Bosons with density-assisted hopping on the honeycomb lattice at filling 1

Each site of the infinite honeycomb lattice holds any number of bosons, n = b†b. A site has 3 neighbours.
H = −Σ_⟨ij⟩ K_ij + Σ u_i, with K_ij = b_i†b_j + 0.1b_i†(n_i + n_j)b_j + h.c. and u = (3/2)n(n − 1).
Bound e, the lowest energy per site at mean density ⟨n⟩ = 1.

Bounds and percentage ranges are rounded outwards (lower ends down, upper ends up). Gaps and other percentages come from the printed numbers.

Anderson's bound writes H as a sum of overlapping cluster Hamiltonians h, each at least its lowest level. A chemical potential handles the density: replacing u by v = u + 1.5n shifts e by 1.5. Each h conserves N = Σ n, so small N can be diagonalized (levels at or near the minimum are rounded down, to certified floors). For the tail of large N, h is bounded by a sum of one-site floors, since K_ij ≤ κ_i + κ_j with κ = 0.9n + 0.2n².
A bond has h = −K₁₂ + (1/3)(v₁ + v₂). On |1, 1⟩, |2, 0⟩ (symmetrized) it is [1, −2.2; −2.2, 2]. For N = 0…4 the lowest levels are 0, −0.5, −0.7562, −0.727, −0.406. For whole n the floor is 0.3n² − 0.9n ≥ 0.6n − 1.8 on each end, so h ≥ 0.6N − 3.6, which is at least −0.6 from N = 5 on. So e ≥ −1.5 + 3/2 × (−0.7562) ≥ −2.635.

For the star of bonds around a site, let h be 0.57u + 0.8n at the centre, plus the mean of 0.43u + 1.09n − 1.5K over its 3 neighbours. For N = 0…9 the lowest levels are 0, −0.311, −0.497, −0.5861, −0.5868, −0.5, −0.324, −0.062, 0.289, 0.727. For whole n the floor is 0.555n² − 1.405n ≥ 0.3n − 1.19 on the centre and 0.115n² − (181/600)n ≥ 0.3n − 0.77 on each of 3 tips, so h ≥ 0.3N − 3.5, which is at least −0.5 from N = 10 on. The stars add up to H with u replaced by u + 1.89n, so e ≥ −1.89 − 0.5868 ≥ −2.477.

Trial states bound e from above. The best Gutzwiller product of one-site states that was found has probabilities P(0), P(1), … ≈ 0.286, 0.472, 0.202, 0.036, 0.004, <0.001, … with |⟨b⟩| = 0.98. From its unrounded amplitudes, on-site energy 1.002 and hopping −3.337 give e ≤ −2.335. Products of clusters of 2 sites, holding 1/3 of the bonds, give −2.342. Those of 4 sites, holding 1/2 of the bonds, give −2.347.

In the table, a cluster's bonds first have equal weights within a class, each with its share of its ends. Then each u, n and bond gets its own weight. The chemical potential is optimized for every entry. Sectors up to the listed N are certified one by one, on symmetric states, which hold the lowest level by Perron–Frobenius. A double star is a bond and every bond that touches it. Gaps from the reweighted bounds to −2.347 are relative to T = 3.32, the size of the hopping energy in the cluster product.
clusters | sites | N ≤ | states in the largest sector | e ≥ (equal) | e ≥ (reweighted) | gap | seconds
bonds | 2 | 24 | 13 | −2.635 | −2.635 | 8.7% | 0.06
stars | 4 | 10 | 67 | −2.479 | −2.477 | 3.9% | 0.1
double stars | 6 | 18 | 5273 | −2.442 | −2.435 | 2.7% | 1
hexagons | 6 | 15 | 1353 | −2.445 | −2.445 | 3.0% | 0.2

Once averaged over the lattice's symmetries, a state has the same ⟨n⟩, ⟨u⟩ and ⟨K⟩ throughout each class, and reweighting exploits that. The optimum of the equally weighted double stars has these uncertified averages:
part | averages | its best share of the class's u or K
α: 2 sites of degree 3 | ⟨n⟩ = 1.00, ⟨u⟩ = 0.871 | 0.72
β: 4 sites of degree 1 | ⟨n⟩ = 1.00, ⟨u⟩ = 0.812 | 0.28
1 bond α–α | ⟨K⟩ = 2.17 | 0.36
4 bonds α–β | ⟨K⟩ = 2.20 | 0.64
After reweighting, ⟨u⟩ = 0.862 on sites and ⟨K⟩ = 2.20 on bonds. Leaving the weights of n, of u or of the bonds unoptimized gives −2.435, −2.440 or −2.440. With all weights free, also making equivalent sites agree on every P(n) up to n = 4 adds nothing visible. At the reweighted optimum (−2.435) the 6-site cluster has N = 6, and P(n) ≈ 0.258, 0.511, 0.204, 0.026, 0.001, <0.001, … on a site of degree 3, against 0.281, 0.480, 0.202, 0.034, 0.003, <0.001, … in the cluster product. Thus −2.435 ≤ e ≤ −2.347, and the Gutzwiller bound is too high by 0.36% to 3.1% of T.

With the hopping scaled by s, using reweighted double stars:
s | e ≥ | Gutzwiller e ≤ | its largest |⟨b⟩|
1/4 | −0.211 | −0.109 | 0.74
1/2 | −0.852 | −0.744 | 0.92
3/4 | −1.623 | −1.515 | 0.96
5/4 | −3.267 | −3.179 | 0.99
As e is concave in s, the true hopping energy at s = 1 is at least (−3.267 + 2.347)/0.25 = −3.68 and at most (−2.347 + 0.852)/0.5 = −2.99.